¹⁴⁶Gd in the g7/2–d5/2–d3/2–h11/2–s1/2 shell model with pairing and quadrupole forces

¹⁴⁶Gd is modelled as 14 protons outside an inert ¹³²Sn core, in the finite basis of the orbits 0g7/2, 1d5/2, 1d3/2, 0h11/2 and 2s1/2 at ε = 0, 1, 2.4, 2.8 and 3 MeV. They interact only through pairing of time-reversed states, with G = 0.15 MeV (so that a J = 0 pair in one orbit gains (j + ½)G), and the force −0.015 MeV·(r₁r₂/b²)² P₂(cos θ₁₂) between distinct nucleons, for oscillator orbitals of length b. Bound the ground-state energy E, the lowest of 2.5×10⁷ levels.

Bounds are rounded outwards (lower ones down, upper ones up). Gaps come from the printed numbers, and each set of other percentages is rounded to sum to 100%, counting any unlisted rest.

Some diagonal elements of the interaction V, in MeV:
g7/2–g7/2, J = 0, 2, 4, 6: −0.71, −0.05, 0.04, 0.04
g7/2–d5/2, J = 1…6: −0.09, −0.05, 0.02, 0.05, 0.05, −0.04
g7/2–d3/2, J = 2…5: −0.07, 0.03, 0.03, 0.04
d5/2–d5/2, J = 0, 2, 4: −0.55, −0.01, 0.05
d5/2–d3/2, J = 1…4: −0.06, −0.01, 0.07, −0.01
d3/2–d3/2, J = 0, 2: −0.39, 0.05
Between J = 0 pairs in g7/2, d5/2, d3/2, h11/2, s1/2, V ≈ [−0.71, −0.53, −0.52, −0.73, −0.30; −0.53, −0.55, −0.40, −0.64, −0.41; −0.52, −0.40, −0.39, −0.52, −0.33; −0.73, −0.64, −0.52, −1.06, −0.37; −0.30, −0.41, −0.33, −0.37, −0.15].

Average over all determinants of (g7/2)⁸ (d5/2)⁶. Pair counts times means of the unrounded V are 28·(−0.0060) for g7/2–g7/2, 48·0.0013 for g7/2–d5/2 and 15·(−0.0093) for d5/2–d5/2. With Σε = 6, this centroid gives E ≤ 5.76.

H is the sum over 91 pairs of V + (ε₁ + ε₂)/13, whose lowest eigenvalues are at least −2.366 (J = 0⁺), −0.080 (J = 2⁺), −0.048 (J = 0⁺), −0.037 (J = 1⁺), −0.021 (J = 2⁺) and −0.015 (J = 4⁺). So E ≥ 91·(−2.366) ≥ −215.31. By Yang's bound one pair state holds at most 14·20/(2·32) = 35/8 pairs, so filling the multiplets gives E ≥ (35/8)·(−2.366) + (175/8)·(−0.080) + (35/8)·(−0.048) + (105/8)·(−0.037) + (175/8)·(−0.021) + (203/8)·(−0.015) ≥ −13.64.

Minimizing ⟨H⟩ over two-body density matrices that obey necessary conditions gives a lower bound. Coupled to good angular momentum, the matrix has 160 entries. D, Q and G require ⟨O†O⟩ ≥ 0 for O = aa, a†a† and a†a, and T1 and T2 require ⟨O†O + OO†⟩ ≥ 0 for a†a†a† and a†a†a, in blocks labelled by the rank and parity of O. Where a row's optimum clearly violates a block not yet imposed, one is named.
conditions | blocks, largest size | E ≥ | gap | violated eigenvalue | time
D | 17, 9 | −215.30 | 22229% | G(1⁺): −6.3 | 40 ms
DQ | 34, 9 | −215.25 | 22224% | G(1⁺): −6.0 | 0.1 s
DG | 37, 14 | 4.28 | 49% | Q(0⁺): −0.24 | 0.2 s
DQG | 54, 14 | 4.45 | 32% | T2(1/2⁺): −0.037 | 0.2 s
+T1 | 81, 37 | 4.45 | 32% | T2(1/2⁺): −0.031 | 1 s
+T2 | 112, 118 | 4.64 | 13% | – | 19 s
From above, Hartree–Fock (0.1 s) gives 5.76 and seniority 0 (105 states, 0.1 s) gives 4.77. So 4.64 ≤ E ≤ 4.77 MeV, with the lower bound from the +T2 row, whose own certificate isn't printed. Gaps to that upper bound are shares of 0.99 MeV, the trial state's gain below the centroid, and include that state's own error.

In the trial state, the DQG certificate's squares make up its gap of 0.32 MeV (G 51%, D 30%, Q 19%). Of its 20 G blocks, these matter most. Listed, from unrounded values, are the lowest eigenvalue at the DQ optimum, the MeV lost if the block is dropped, its squares' value in the trial state, and the main transitions in its leading square.
block | eigenvalue | loss | value | transitions
(3⁺) | −6.00 | 0.51 | 0.01 | 51% g7/2→g7/2, 20% d3/2→g7/2, 11% d5/2→g7/2
(1⁺) | −6.00 | 0.49 | 0.002 | 44% h11/2→h11/2, 42% g7/2→g7/2, 9% d5/2→d5/2
(2⁺) | −5.90 | 0.13 | 0.07 | 57% d3/2→g7/2, 25% s1/2→d5/2, 8% d3/2→d5/2
(4⁺) | −5.90 | 0.063 | 0.03 | 41% s1/2→g7/2, 32% d3/2→d5/2, 23% d3/2→g7/2
(5⁺) | −6.00 | 0.038 | <0.001 | 41% d5/2→g7/2, 37% g7/2→g7/2, 10% g7/2→d5/2
(4⁻) | −5.13 | 0.028 | 0.01 | 52% h11/2→d5/2, 38% h11/2→g7/2, 5% h11/2→d3/2
(5⁻) | −5.13 | 0.016 | 0.01 | 28% h11/2→d5/2, 26% h11/2→g7/2, 20% h11/2→s1/2
(3⁻) | −5.13 | 0.016 | 0.01 | 69% h11/2→d5/2, 29% h11/2→g7/2

The orbits' occupations (uncertified), and the number of pairs in the fullest J = 0 state, with I the total spin:
optimum | g7/2 | d5/2 | d3/2 | h11/2 | s1/2 | pairs | ⟨I²⟩
DQ | 4.00 | 2.90 | 1.81 | 4.39 | 0.89 | 91.00 | −3034.2
DQG | 7.44 | 4.80 | 0.51 | 1.08 | 0.16 | 2.18 | 0.0
+T1 | 7.45 | 4.83 | 0.50 | 1.06 | 0.16 | 2.18 | 0.0
+T2 | 7.59 | 5.03 | 0.40 | 0.85 | 0.13 | 1.97 | 0.3
Hartree–Fock | 8.00 | 6.00 | 0 | 0 | 0 | 1.00 | 0
seniority 0 | 7.65 | 5.17 | 0.36 | 0.71 | 0.11 | 1.85 | 0

With ⟨H⟩ ≤ 4.77 added, the last rung proves that the lowest state has, on average, 7.17 to 7.87 nucleons in g7/2, 4.35 to 5.60 in d5/2, 0.11 to 0.83 in d3/2, 0.34 to 1.48 in h11/2 and 0.01 to 0.35 in s1/2. So d5/2 holds at least 0.40 fewer than the 6 of simple filling.